The shared deuteron in the hydrogen maleate ion

In the hydrogen maleate ion (SMILES O=C([O-])/C=C\C(=O)O), let x be the part of the nuclei's displacement that changes sign when the deuteron moves from one O to the other, and y the accompanying part that does not, in mass-weighted units of 0.383 and 0.460 √u Å. In cm⁻¹, on the whole plane,

H = −115 ∂²/∂x² − 79.5 ∂²/∂y² + V(x) + 914(y − x²)², V = 180.4x² + 251.2x⁴.

The surface was fitted to MP2/def2-TZVPD energies near the valley, for |x| ≤ 1.25 (rms error 20 cm⁻¹); the rounded numbers define H. With other modes frozen and an approximate barrier, its splittings can be far from the molecule's. Bound the lowest levels that are even and odd in x, E₀ and E₁, and δ = E₁ − E₀. All claims are about this model, not about experiment.

Bounds, including intermediate ones and derived ones, are rounded outwards (lower ones down, upper ones up). Percentages and values of δ come from the printed numbers.

The valley y = x² has one minimum, at the centre. At each x, the motion in y is an oscillator with ground energy √(79.5·914) ≥ 269.560. Replacing it by that number lowers H (Brattsev and Epstein's form of the Born–Oppenheimer bound). The remaining −115 d²/dx² + V has certified levels above 204.628 and 685.476, so E₀ and E₁ are at least 474.188 and 955.036.

The same oscillator state, f(x)exp(−a(y − x²)²/2) with a = √(914/79.5), gives Born and Huang's upper bounds. Its dependence on x adds 2·115·ax² ≤ 779.9x² to V, and the levels are at most 621.733 and 1360.207. Holding the Gaussian at y = 0.18 instead turns V into 29.6136 − 148.64x² + 1165.2x⁴, and gives 537.492 and 1181.659.

For a convergent lower bound, set aside 0.2 of the spring as a fixed oscillator:

914(y − x²)² = 182.8(y − 0.18)² + 731.2S² − (182.8/0.8)(x² − 0.18)², S = y − 0.18 − (x² − 0.18)/0.8.

V plus the negative term is about −5114.903 + 943.66x² + 22.7(x² − 15)². So H is two oscillators, with quanta 658.85 and 241.10, plus squares. Bazley and Fox's S² ≥ SPS, with P the projector on products of N states in x, of one parity, and L in y, and the like for the other square, leaves a finite matrix. The upper ends are Ritz values in (N + 1) × (L + 1) states. Past 8 × 6, each row is the tightest on E₀ of three sizes tried.

N × L | E₀ | E₁ | δ | time
3 × 2 | [−242, 540] | [412, 1101] | [−128, 1343] | 30 ms
4 × 3 | [483, 536] | [1037, 1083] | [501, 600] | 30 ms
6 × 4 | [514, 526] | [1060, 1079] | [534, 565] | 30 ms
8 × 6 | [521.9, 523.8] | [1072.7, 1075.2] | [548.9, 553.3] | 30 ms
8 × 11 | [523.298, 523.330] | [1074.602, 1074.627] | [551.272, 551.329] | 70 ms
11 × 15 | [523.32091, 523.32158] | [1074.62140, 1074.62191] | [551.2998, 551.3010] | 200 ms

This passes the adiabatic lower bound at 4 × 3. Relative to the zero-point energy 523, that bound is off by 9.4%, Born and Huang's by 19% and the fixed Gaussian's by 2.7%. For this model of the hydrogen maleate ion with a deuteron, the best bounds above give 551.2998 ≤ δ ≤ 551.3010. Differences of one-sided bounds are not bounds: the valley alone gives δ ≈ 480.848 (too low), Born and Huang's state gives δ ≈ 738.474 (too high) and the fixed Gaussian gives δ ≈ 644.167 (too high).

Gaps and ratios use the printed bounds unless stated. Intermediate decimals and uncertified values are each rounded from full precision.